A lower bound from overlapping impurity models for a C₁₂H₁₂ cation with one hexagon in the Hubbard model

The neutral parent is C₁₂H₁₂, with the SMILES C=CC1=CC(=C)C=C(C=C)C1=C. Its 12 carbons, numbered in that order, have one π orbital each, and the 12 bonds are 1–2–3–4–5–6, 7–8–9–10, 11–12, 3–11, 5–7 and 8–11. The Hamiltonian is H = −t Σ hᵢⱼ + U Σ nᵢ↑nᵢ↓, where hᵢⱼ = Σσ (c†ᵢσ cⱼσ + h.c.) hops along a bond. Here t = 1 and U = 4, so energies are in units of t.

We bound E₀, the lowest energy of this finite lattice model with 11 π electrons, by writing H as small impurity models plus free electrons.

Bounds are rounded outwards (lower ones down, upper ones up). Gaps and their percentages come from the printed numbers.

The Hückel levels are ±2.340, ±1.618, ±1.565, ±1, ±0.618 and ±0.273, so 11 free electrons leave an open shell, with one in the orbital at −0.273. The best determinant found gives −6.377 and a Lanczos vector of spin 1/2 over 731,808 determinants gives E₀ ≤ −7.966. The difference, 1.589, serves as the correlation energy.

Let P be the spin-summed density matrix of free electrons at a temperature τ. For τ = 1, the best of seven tried for single atoms, the chemical potential is −0.24 and the occupations, each rounded from its full value, are 1.78, 1.60, 1.58, 1.36, 1.19, 1.02, 0.75, 0.59, 0.45, 0.28, 0.27 and 0.14. In P, atom i is tied to just one other orbital, its bath fᵢ ∝ Σ Pᵢⱼcⱼ over j ≠ i. Since 4n↑n↓ = 2(n − 1)² + 2(n − 1), we take from H, for each atom, the two-orbital piece 2(nᵢ − 1)² − vΣσ(c†ᵢσfᵢσ + h.c.) + a(nᵢ − 1) + b(Σσ f†ᵢσfᵢσ − 1), with fᵢ normalized. What remains has no interaction, and the lowest energies of all the parts add up to a lower bound, although the fᵢ overlap. A piece's lowest energy is taken over all electron numbers. Below, fᵢ is row i of 100P, rounded and without its smallest entries, for the first of the equivalent atoms; v, a and b are tuned; and the slack is the piece's mean in the symmetry-averaged trial state less its bound.

atoms | fᵢ ∝ | v | a | b | energy ≥ | slack
1, 10 | 43c₂ − 3c₄ + 2c₃ − 2c₁₁ | 0.46 | 0.87 | 0.24 | −0.3821 | 0.061
2, 9 | 43c₁ + 38c₃ + 2c₄ − 2c₅ − 2c₈ − 2c₁₂ | 0.61 | 0.67 | 0.16 | −0.5963 | 0.118
3, 8 | 39c₄ + 38c₂ + 36c₁₁ − 4c₇ + 2c₁ − 2c₆ − 2c₉ + 2c₁₂ | 0.77 | 0.84 | 0.26 | −0.8637 | 0.190
4, 7 | 39c₃ + 38c₅ − 4c₈ − 3c₁ + 2c₂ + 2c₆ − 2c₁₂ | 0.5 | 0.87 | 0.16 | −0.4464 | 0.162
5 | 40c₆ + 38c₄ + 38c₇ − 4c₁₁ − 2c₂ − 2c₉ | 0.89 | 0.75 | 0.25 | −1.0629 | 0.180
6 | 40c₅ − 2c₃ + 2c₄ + 2c₇ − 2c₈ | 0.37 | 0.9 | 0.17 | −0.2700 | 0.135
11 | 41c₁₂ + 36c₃ + 36c₈ − 4c₅ − 2c₁ − 2c₁₀ | 0.74 | 0.72 | 0.25 | −0.8039 | 0.164
12 | 41c₁₁ − 2c₂ + 2c₃ − 2c₄ − 2c₇ + 2c₈ − 2c₉ | 0.45 | 0.9 | 0.23 | −0.3713 | 0.105

The 12 pieces add up to at least −7.0851. H's one-body matrix less theirs has eigenvalues e = −1.718, −1.233, −1.190, −1.004, −0.962, −0.959, −0.954, −0.949, −0.941, −0.923, −0.837 and −0.639, and the remainder is Σ e(n − 1) over those orbitals, plus (U/2)(11 − 12) = −2. With 11 electrons Σ e(n − 1) is at least −0.865, so E₀ ≥ −2 − 0.865 − 7.0851 = −9.9501. The 12 pieces' slacks add up to 1.646, which is 83% of the 1.9841 between this and the upper bound.

With P unrounded, τ sets how far the baths reach. A piece can also be a bond with its baths (orthogonalized to it and each other), any one-body terms and tuned shares of U. Each bound is found and verified in about 0.3 s for atoms and 1.6 s for bonds, and gaps are shares of the correlation energy.

τ | neighbours' share of Σ Pᵢⱼ², i ≠ j | E₀ ≥ from 12 atoms | gap | E₀ ≥ from 12 bonds | gap
0.1 | 88% | −10.708 | 173% | −9.075 | 70%
0.2 | 90% | −10.530 | 161% | −9.026 | 67%
0.3 | 93% | −10.319 | 148% | −8.962 | 63%
0.5 | 96% | −10.034 | 130% | −8.841 | 55%
0.7 | 98% | −9.922 | 123% | −8.768 | 50%
1 | 99% | −9.896 | 121% | −8.726 | 48%
2 | 99.9% | −9.981 | 127% | −8.802 | 53%

At τ = 1, the 16 connected triples with their baths (up to six orbitals, 58 s) give E₀ ≥ −8.483, a gap of 33%. Without baths, the bounds and gaps are −14.556 (415%) for atoms, −11.797 (241%) for bonds, −10.009 (129%) for triples and −8.966 (63%) for connected sets of four. At best, −8.483 ≤ E₀ ≤ −7.966. At other U, the best of those temperatures give:

U | best determinant | E₀ ≤ | τ | E₀ ≥ from atoms | gap | τ | E₀ ≥ from bonds | gap
0.5 | −13.309 | −13.364 | 0.1 | −13.612 | 451% | 0.1 | −13.424 | 109%
1 | −12.074 | −12.289 | 0.2 | −12.785 | 231% | 0.1 | −12.447 | 73%
2 | −9.648 | −10.473 | 0.5 | −11.562 | 132% | 0.5 | −10.866 | 48%
8 | −3.996 | −5.573 | 2 | −8.270 | 171% | 2 | −6.772 | 76%